Positive kernels for the spin-1 chain with XX couplings 3/(4r² − 1) and a transverse field

Each site n ∈ ℤ has a spin Sₙ of length 1 (ħ = 1), and

H = Σₙ Σᵣ J(r) (SˣₙSˣₙ₊ᵣ + SʸₙSʸₙ₊ᵣ) + Σₙ [−0.5 Sᶻₙ],

with J(r) = 3/(4r² − 1) for every r ≥ 1. Bound the ground-state energy per site, e, with no cut-off on the range.

Bounds are rounded outwards (lower ones down, upper ones up), and each term of a lower bound is rounded down. Gaps and percentages come from the printed numbers.

For a block of ℓ adjacent spins with total spin T, let Q(ℓ) = (Tˣ)² + (Tʸ)² ≥ 0. Summed over positions, it holds each pair at distance r < ℓ with weight 2(ℓ − r), and each [(Sˣₙ)² + (Sʸₙ)²] with weight ℓ. Since J = 1, 1/5, 3/35, 1/21, 1/33, 3/143, … is convex, the numbers a(ℓ) = [J(ℓ − 1) − 2J(ℓ) + J(ℓ + 1)]/2 are positive: a(4) = 4/385, a(5) = 4/1001, a(6) = 4/2145, a(7) ≈ 0.000987, …. Per site, the sum of a(ℓ)Q(ℓ) over ℓ ≥ 4 is ½G(0) [(Sˣₙ)² + (Sʸₙ)²] + Σᵣ G(r) [SˣₙSˣₙ₊ᵣ + SʸₙSʸₙ₊ᵣ], where G equals J for r ≥ 3 and continues inwards along a straight line, G(2) = 13/105, G(1) = 17/105 and G(0) = 1/5. G is called a positive kernel because this operator is nonnegative.

Taking that operator out of H leaves J − G = 88/105 at r = 1 and 8/105 at r = 2, the short-range terms, and the self-energy −(1/10) [(Sˣₙ)² + (Sʸₙ)²]. This is the sum of the translates of

K = (44/105) (Sˣ₁Sˣ₂ + Sʸ₁Sʸ₂ + Sˣ₂Sˣ₃ + Sʸ₂Sʸ₃) + (8/105) (Sˣ₁Sˣ₃ + Sʸ₁Sʸ₃) − (1/6) (Sᶻ₁ + Sᶻ₂ + Sᶻ₃) − (1/30) [(Sˣ₁)² + (Sʸ₁)² + (Sˣ₂)² + (Sʸ₂)² + (Sˣ₃)² + (Sʸ₃)²],

and so at least K's lowest level per site. The lowest sectors of K begin at −0.851 for total Sᶻ = −1 (6 states), −1.096 for 0 (7), −1.1839 for 1 (6) and −1.022 for 2 (3). So e ≥ −1.1839.

A matrix-product state of bond dimension 24, with blocks of over 49 spins bounded piecewise by Cauchy–Schwarz, gives e ≤ −1.037. It has ⟨Q(4)⟩ = 1.57, ⟨Q(5)⟩ = 2.55, ⟨Q(6)⟩ = 2.21, ⟨Q(7)⟩ = 3.12 and ⟨Q(12)⟩ = 4.07. Its Σ a(ℓ)⟨Q(ℓ)⟩ over 4 ≤ ℓ ≤ 49 is 0.041, which is 28% of the gap from −1.037 down to −1.1839.

Using only blocks with ℓ ≥ 6 gives G(0), …, G(4) ≈ 0.07692, 0.0676, 0.0583, 0.04895, 0.0396, so J − G ≈ 0.9324, 0.1417, 0.0368, 0.0080. Sharing each remaining term unevenly among its copies on five spins gives

K = 0.21 (Sˣ₁Sˣ₂ + Sʸ₁Sʸ₂) + 0.2562 (Sˣ₂Sˣ₃ + Sʸ₂Sʸ₃) + 0.2562 (Sˣ₃Sˣ₄ + Sʸ₃Sʸ₄) + 0.21 (Sˣ₄Sˣ₅ + Sʸ₄Sʸ₅) + 0.1 (Sˣ₁Sˣ₃ + Sʸ₁Sʸ₃) − 0.0583 (Sˣ₂Sˣ₄ + Sʸ₂Sʸ₄) + 0.1 (Sˣ₃Sˣ₅ + Sʸ₃Sʸ₅) + 0.0184 (Sˣ₁Sˣ₄ + Sʸ₁Sʸ₄) + 0.0184 (Sˣ₂Sˣ₅ + Sʸ₂Sʸ₅) + 0.008 (Sˣ₁Sˣ₅ + Sʸ₁Sʸ₅) − 0.03 Sᶻ₁ − 0.18 Sᶻ₂ − 0.08 Sᶻ₃ − 0.18 Sᶻ₄ − 0.03 Sᶻ₅ + 0.04 [(Sˣ₁)² + (Sʸ₁)²] − 0.08 [(Sˣ₂)² + (Sʸ₂)²] + 0.0415 [(Sˣ₃)² + (Sʸ₃)²] − 0.08 [(Sˣ₄)² + (Sʸ₄)²] + 0.04 [(Sˣ₅)² + (Sʸ₅)²].

The lowest sectors of K begin at −1.012 for total Sᶻ = −1, −1.054 for 0, −1.07653 for 1 and −1.073 for 2. So e ≥ −1.0766 − 0.0003 (rounding of the couplings) = −1.0769.

Below, couplings that fit in a cluster are bounded by minimizing over density matrices with equal left and right marginals. The longer ones are each set to their least value, about −1.414 J(r), or absorbed in a kernel that equals J at those distances. It is the straight line, or an optimized one that may hold any squares of weighted sums of 25 adjacent spins. A gap is the distance to −1.037 as a fraction of |e| ≈ 1.037.

spins | ΣJ beyond the cluster | bond by bond | gap | straight line | gap | optimized | gap | its time
3 | 0.30 | −1.459 | 41% | −1.138 | 9.7% | −1.121 | 8.1% | 0.07 s
4 | 0.21 | −1.418 | 37% | −1.104 | 6.5% | −1.095 | 5.6% | 0.1 s
5 | 0.17 | −1.277 | 23% | −1.0762 | 3.8% | −1.070 | 3.2% | 0.3 s

Altogether −1.070 ≤ e ≤ −1.037. The lower bound comes from the table's optimized entry for five spins, by a separate certificate that is not printed. On five spins the optimized kernel leaves a gap of 0.033, 7.3 times smaller than the 0.240 from bounding far bonds one by one. The kernels there, and the uncertified means of SˣₙSˣₙ₊ᵣ + SʸₙSʸₙ₊ᵣ, are:

r | J | straight-line G | optimized G | mean with the optimized G | in the trial state
0 | – | 0.077 | 0.050 | – | –
1 | 1.0 | 0.068 | 0.036 | −1.099 | −1.049
2 | 0.20 | 0.058 | 0.028 | 0.935 | 0.845
3 | 0.086 | 0.049 | 0.025 | −0.935 | −0.755
4 | 0.048 | 0.040 | 0.026 | 1.099 | 0.697